The 4sσ level of FHe¹⁰⁺ at R = 5 bohr

An electron in ℝ³ has H = −½Δ − 9/r_A − 2/r_B in atomic units, with A and B fixed 5 apart. In ξ = (r_A+r_B)/5 and η = (r_B−r_A)/5, 4sσ has axial angular momentum m = 0, 3 nodes in ξ and no node in η. We enclose the 4sσ eigenvalue E.

Bounds are rounded outwards (lower ones down, upper ones up). Gaps and percentages come from the printed numbers, unless stated otherwise.

At R = 0 the level is the 4s state of charge 11, at −121/32. At large R, 4sσ becomes A's n = 4 parabolic state with n₁ = 3, n₂ = 0, at −81/32. The multipole series −81/32 − 2/R + 4/R² − 208/(27R³) estimates −2.833, without proof.

With E = −(2/25)p², 2r_Ar_B(H−E) splits into
X = −∂(ξ²−1)∂ + p²(ξ²−1) − 55ξ on ξ > 1 and Y = −∂(1−η²)∂ + p²(1−η²) − 35η on |η| < 1.
Let α be X's fourth eigenvalue, and β Y's lowest. Both grow with p, and they cancel at the p of 4sσ. So any p and λ with α ≥ λ ≥ −β prove E ≥ −(2/25)p², and the reverse inequalities prove the reverse.

For a lower bound take p = 5.95 and λ = 21.5, and put ν = 55/2p = 550/119 and x = 11.9(ξ−1). Expand in Laguerre functions, f = e^(−x/2) Σ cₖLₖ(x). X is the diagonal 23.8(k+1/2) − ν(ν−1) − 55, plus D†D with D = x d/dx + x/2 − 431/119. D†D is a sum of squares that link neighbouring k. Dropping the squares that reach k ≥ 5 can only lower X − 21.5. It leaves a diagonal tail ≥ 37.6 and this form, exact in the proof and rounded here:
−81.34c₀² − 57.54c₁² − 33.74c₂² − 9.940c₃² + 13.86c₄² + (3.622c₀ + c₁)² + (2.622c₁ + 2c₂)² + (1.622c₂ + 3c₃)² + (0.6218c₃ + 4c₄)².
Gaussian elimination, here and below on the exact form, gives the pivots −68.2 (c₀), −49.5 (c₁), −26.6 (c₂), 0.339 (c₃), 11.6 (c₄). Each negative one counts an eigenvalue under λ, and with 3 negative pivots, α ≥ 21.5.

On series Σ (2l+1)uₗPₗ(η) of Legendre polynomials, Y + 21.5 has the form Σ [(2l+1)(l²+l−13.5)uₗ² + 35(l+1)(uₗ−uₗ₊₁)² + 35.4025(l+1)(l+2)(uₗ−uₗ₊₂)²/(2l+3)]. Dropping the squares that reach l ≥ 8 leaves a tail ≥ 58.5 and this symmetric 8×8 band matrix:
l | diagonal | to l+1 | to l+2 | pivot
0 | 45.10 | −35 | −23.60 | 45.1
1 | 113.0 | −70 | −42.48 | 85.8
2 | 221.8 | −105 | −60.69 | 119
3 | 355.7 | −140 | −78.67 | 148
4 | 530.7 | −175 | −96.55 | 184
5 | 759.5 | −210 | −114.4 | 262
6 | 922.1 | −245 | – | 371
7 | 996.9 | – | – | 509
With no negative pivot, β ≥ −21.5 and E ≥ −(2/25)(5.95)² ≥ −2.833.

For an upper bound keep every square, but set the coefficients with k ≥ 5 or l ≥ 8 to zero, which can only raise α and β. At p = 5.92, λ = 21.2 and ν = 1375/296, X − 21.2 gives
−81.29c₀² − 57.61c₁² − 33.93c₂² − 10.25c₃² + 13.43c₄² + (3.645c₀ + c₁)² + (2.645c₁ + 2c₂)² + (1.645c₂ + 3c₃)² + (0.6453c₃ + 4c₄)² + (−0.3547c₄)²,
with pivots −68.0 (c₀), −49.4 (c₁), −26.7 (c₂), 0.0769 (c₃), −57.1 (c₄), so α < 21.2. Y + 21.2 gives Σ [(2l+1)(l²+l−13.8)uₗ² + 35(l+1)(uₗ−uₗ₊₁)² + 35.0464(l+1)(l+2)(uₗ−uₗ₊₂)²/(2l+3)], which is about −95 at (u₀, u₁, u₂, u₃, u₄, u₅, u₆, u₇) = (17, 15, 11, 7, 4, 2, 1, 0). So β < −21.2 and E < −2.803.

Keeping N Laguerre and L Legendre terms, and tuning p, gives these bounds on E. The spreads are the distances between the two bounds on α, and on β, at the true p.
N | L | α spread | β spread | lower | upper | gap/(−E) | time
0 | 0 | – | – | −4.15 | none | – | 8 ms
5 | 2 | 0.0009 | 33 | −3.48 | −2.10 | 49% | 9 ms
5 | 4 | 0.0009 | 10 | −3.17 | −2.67 | 18% | 9 ms
5 | 6 | 0.0009 | 2 | −2.883 | −2.803 | 2.8% | 9 ms
5 | 8 | 0.0009 | 0.08 | −2.8205 | −2.8168 | 0.13% | 7 ms
5 | 10 | 0.0009 | 0.001 | −2.81743 | −2.81730 | 0.0046% | 8 ms
6 | 12 | 1×10⁻⁵ | 1×10⁻⁵ | −2.8173338 | −2.8173326 | 4.3×10⁻⁵% | 9 ms
8 | 14 | 6×10⁻⁹ | 6×10⁻⁸ | −2.8173328355 | −2.8173328321 | 1.2×10⁻⁷% | 7 ms
The first row, with no squares, solves 14p + 27.5/p − 756.25/p² = 90. With long cuts but one whole group of squares omitted, the bound is −3.29 without D†D (17% too low), −3.12 without p²(1−η²) (11% too low) and −2.95 without 35(1−η) (4.7% too low). The estimate −2.833 was 0.56% too low.

Uncertified, the eigenfunctions of X and Y for 4sσ have ⟨ξ⟩ = 1.550, ⟨ξ²⟩ = 2.600, ⟨η⟩ = 0.928 and ⟨η²⟩ = 0.866. So ⟨1/r_A⟩ = (2/5)(1.550 + 0.928)/(2.600 − 0.866) = 0.572, ⟨1/r_B⟩ = (2/5)(1.550 − 0.928)/(2.600 − 0.866) = 0.143. Their unrounded values give ⟨−½Δ⟩ = 2.61 and, by the virial theorem, dE/dR = 0.041.

Changing the number of η nodes from 0, cuts that reach a gap of 0.01% before rounding give:
level | ξ, η nodes | p | N | L | E
4sσ | 3, 0 | 5.9 | 5 | 10 | [−2.8175, −2.8173]
5pσ | 3, 1 | 4.9 | 6 | 11 | [−1.9079, −1.9077]
6dσ | 3, 2 | 4.2 | 6 | 12 | [−1.4207, −1.4205]
7fσ | 3, 3 | 3.8 | 7 | 12 | [−1.1386, −1.1385]
8gσ | 3, 4 | 3.5 | 7 | 12 | [−0.97815, −0.97804]